Do 4pσ and 4dσ cross in NH⁷⁺?

An electron in ℝ³ has H = −½Δ − 7/r_A − 1/r_B in atomic units, with A and B fixed R apart. In ξ = (r_A+r_B)/R and η = (r_B−r_A)/R, the level 4pσ has axial angular momentum m = 0, 2 nodes in ξ and one node in η, and 4dσ has m = 0, one node in ξ and 2 nodes in η (the names are those of the united atom). Are their energies E(R) ever equal?

Bounds are rounded outwards (lower ones down, upper ones up). The column "apart by at least" and the percentage come from the printed bounds.

4pσ starts from charge 8's 4p as −2 − (14/15)R². 3sσ and 4pσ never cross, so at large R they end at −49/18 (n = 3 on A) and −49/32 (n = 4 on A), 4pσ with parabolic numbers n₁ = 2, n₂ = 1. There it is about −49/32 − 1/R + 6/(7R²).
4dσ starts from charge 8's 4d as −2 − (2/15)R². 2sσ, 3pσ and 4dσ never cross, so at large R they end at −49/8 (n = 2 on A), −49/18 (n = 3 on A) and −49/32 (n = 4 on A), 4dσ with parabolic numbers n₁ = 1, n₂ = 2. There it is about −49/32 − 1/R − 6/(7R²).
These series put 4pσ lower at small R and 4dσ lower at large R.

With E = −2p²/R², 2r_Ar_B(H−E) is the sum of X = −∂(ξ²−1)∂ + p²(ξ²−1) − 8Rξ on ξ > 1 and Y = −∂(1−η²)∂ + p²(1−η²) − 6Rη on |η| < 1. 4pσ pairs X's third eigenvalue α with Y's second β, and 4dσ the second with the third. As α + β grows with p and vanishes at the level, a level is above a trial energy exactly when its α + β > 0 there. On Laguerre and Legendre series, X and Y are diagonal plus a sum of squares. Dropping the squares beyond a cut gives exact floors under α and β, and zeroing the coefficients beyond it gives ceilings.
At R = 0.4 and p = 0.404, 4pσ has α ≤ −2.48 and β ≤ 2.46, so α + β ≤ −0.02; 4dσ has α ≥ −6.15 and β ≥ 6.21, so α + β ≥ 0.06. So 4pσ < −2(0.404/0.4)² < 4dσ.
At R = 0.6 and p = 0.605, 4pσ has α ≥ −2.75 and β ≥ 2.78, so α + β ≥ 0.03; 4dσ has α ≤ −6.6 and β ≤ 6.5, so α + β ≤ −0.1. So 4dσ < −2(0.605/0.6)² < 4pσ.
Hence they cross between 0.4 and 0.6. At 0.6, cuts at N Laguerre and L Legendre terms give:
N | L | 4dσ | 4pσ | apart by at least | time
4 | 4 | [−2.14, −2.05] | [−2.39, −2.02] | overlap | 20 ms
5 | 4 | [−2.133, −2.055] | [−2.086, −2.023] | overlap | 20 ms
6 | 6 | [−2.0611, −2.0609] | [−2.0240, −2.0239] | 0.0369 | 10 ms

Bisecting [0.4, 0.6], with cuts that enclose each level to 1/30 of their difference before rounding:
R | 4pσ | 4dσ | lower | N, L (each the larger of the two levels')
0.5 | [−2.0397, −2.0395] | [−2.0408, −2.0407] | 4dσ | 6, 6
0.45 | [−2.046, −2.045] | [−2.033, −2.032] | 4pσ | 7, 6
0.48 | [−2.0422, −2.0420] | [−2.0372, −2.0371] | 4pσ | 7, 6
0.49 | [−2.0409, −2.0408] | [−2.0390, −2.0389] | 4pσ | 7, 6
0.495 | [−2.04024, −2.04023] | [−2.03984, −2.03983] | 4pσ | 7, 7
0.498 | [−2.03986, −2.03985] | [−2.04038, −2.04037] | 4dσ | 7, 7
0.496 | [−2.040113, −2.040110] | [−2.040018, −2.040015] | 4pσ | 7, 7
0.497 | [−2.03999, −2.03998] | [−2.04020, −2.04019] | 4dσ | 7, 7
A crossing lies in [0.496, 0.497], a range of 0.20%. The product RE falls as R grows, by the virial theorem, so the energy there is between 0.497×(−2.04)/0.496 ≥ −2.0442 and 0.496×(−2.0401)/0.497 ≤ −2.0359, using long cuts for 4pσ's floor at 0.497 and its ceiling at 0.496.

There, uncertified, 4pσ has kinetic energy 1.98, ⟨ξ⟩ = 3.62 and ⟨η⟩ = −0.18 in its eigenfunctions of X and Y, and 4dσ has 2.13, 4.72 and −0.15, so the slopes differ by 0.15/0.496 ≈ 0.30. Both have m = 0, yet the non-crossing rule fails, because α is a further conserved quantity: about −2.62 for 4pσ and −6.34 for 4dσ.

Since RE falls, on a stretch [x, y] the difference 4pσ − 4dσ is at least (y × 4pσ's floor at y − x × 4dσ's ceiling at x)/y:
on [1.1, 1.2], (1.1×2.15 − 1.2×1.92)/1.2 ≥ 0.0508;
on [1.013, 1.1], (1.013×2.14 − 1.1×1.94)/1.1 ≥ 0.0307;
on [0.943, 1.013], (0.943×2.13 − 1.013×1.95)/1.013 ≥ 0.0328;
on [0.885, 0.943], (0.885×2.12 − 0.943×1.96)/0.943 ≥ 0.0296;
on [0.838, 0.885], (0.838×2.11 − 0.885×1.97)/0.885 ≥ 0.0279;
on [0.798, 0.838], (0.798×2.1 − 0.838×1.98)/0.838 ≥ 0.0197;
on [0.765, 0.798], (0.765×2.09 − 0.798×1.99)/0.798 ≥ 0.0135;
on [0.6, 0.6018], (0.6×2.06 − 0.6018×2.024)/0.6018 ≥ 0.0298.
With 10 more such stretches, not shown, that excludes a crossing from 0.6 to 1.2.